Random springs in a harmonic hexagonal close-packed lattice: the zero-point energy

Atoms of mass 1 on the infinite hexagonal close-packed lattice have one displacement x each. A site has 6 in-plane bonds and 6 interlayer bonds. A bond costs ½K(x_i − x_j)², with K = 2 (in-plane) and 1 (interlayer), and each site has a tether 4x². Independently, with probability 1/3, each in-plane bond has its stiffness multiplied by 1/9.
Bound the quantum ground-state energy per atom, e, with ħ = 1.

Bounds and ranges, including those in percent, are rounded outwards (lower ends down, upper ends up). Gaps and other percentages come from the printed bounds.

Let ξ = 1 or 1/9 be the factor on an in-plane bond's stiffness, so that ξ_k = ⟨ξᵏ⟩ = 19/27, 163/243, 1459/2187, 13123/19683. With D the force-constant matrix in mass-weighted coordinates, e = ½ tr √D per atom. This is 2.532834 to 2.532835 if every ξ = 1, and 1.950876 to 1.950877 if every ξ = 1/9. It is jointly concave in the ξ's and, as a trace norm, jointly convex in their square roots. By Jensen's inequality, the uniform crystal with ξ = 19/27 gives e ≤ 2.3566, and that with ξ = 49/81 = ⟨√ξ⟩² gives e ≥ 2.2944. Raising one ξ lowers D^(−1/2), and with it the slope of e in any other, so e is also concave in the probability. Two pure domains thus give e ≥ 2/3 × 2.532834 + 1/3 × 1.950876 ≥ 2.3388.

At most μ₀ = 1 mode per atom can have ω > 0. The moments μ_k = tr Dᵏ per atom are sums over closed walks on the springs. Staying on one has the weight K(1/m_i + 1/m_j), and stepping to another at the same atom ±K/m (a tether is a spring with one end fixed). Using one in-plane bond j times brings a factor ξ_j:
μ₁ = 14 + 12ξ₁ = 202/9
μ₂ = 202 + 336ξ₁ + 48ξ₂ + 120ξ₁² = 128806/243
μ₃ = 2996 + 7200ξ₁ + 2016ξ₂ + 5040ξ₁² + 192ξ₃ + 1440ξ₁ξ₂ + 864ξ₁³ = 9491332/729
μ₄ = 45562 + 139776ξ₁ + 57216ξ₂ + 143520ξ₁² + 10752ξ₃ + 80640ξ₁ξ₂ + 48384ξ₁³ + 768ξ₄ + 7680ξ₁ξ₃ + 4320ξ₂² + 22464ξ₁²ξ₂ + 3072ξ₁⁴ ≈ 329747.8

Now 2e sums ω over the modes, and μ_k sums ω²ᵏ. By Hölder's inequality, e ≤ ½√(μ₀μ₁) ≤ 2.3688 and e ≥ ½√(μ₁³/μ₂) ≥ 2.3092. Polynomials that are nonnegative for ω ≥ 0 and have no odd power beyond ω, summed over the modes, do better:
(ω − 4)²(ω − 5)²(ω² + 18ω + 101) = ω⁶ − 102ω⁴ + 6141ω² − 29160ω + 40400 ≥ 0, so 58320e ≤ 40400μ₀ + 6141μ₁ − 102μ₂ + μ₃, or e ≤ 2.3523.
ω(ω − 4)²(ω − 5)²(101ω³ + 1818ω² + 11821ω + 29160) = 101ω⁸ − 8682ω⁶ + 291381ω⁴ − 5769200ω² + 11664000ω ≥ 0, so 23328000e ≥ 5769200μ₁ − 291381μ₂ + 8682μ₃ − 101μ₄, or e ≥ 2.3477.

Such polynomials with n double roots need the moments up to μ_2n, and the best roots are Gauss nodes. The moments are exact, from an expansion in the fluctuations of ξ with the listed number of terms.
n | μ_2n/μ_(2n−1) | terms | e ≥ | e ≤ | gap/upper bound | seconds from n − 1 to n
2 | 25.3 | 342 | 2.3490 | 2.3522 | 0.14% | 0.005
3 | 26.5 | 4712 | 2.351482 | 2.351734 | 0.011% | 0.02
4 | 27.3 | 62899 | 2.351687 | 2.351710 | 0.00098% | 0.3
5 | 27.8 | 825279 | 2.351705 | 2.351708 | 0.00013% | 6
In all, 2.351705 ≤ e ≤ 2.351708.

The random mixture lies 0.549% to 0.550% above two pure domains. At other probabilities, with n = 4:
probability | μ₁ | μ₂ | e ≥ | e ≤ | excess over domains
0.1 | 374/15 | 87886/135 | 2.479660 | 2.479684 | 0.202% to 0.204%
0.25 | 70/3 | 15446/27 | 2.398049 | 2.398073 | 0.448% to 0.450%
0.5 | 62/3 | 450 | 2.256640 | 2.256661 | 0.659% to 0.661%
0.75 | 18 | 3058/9 | 2.107845 | 2.107859 | 0.547% to 0.549%
0.9 | 16.4 | 838/3 | 2.014696 | 2.014703 | 0.279% to 0.281%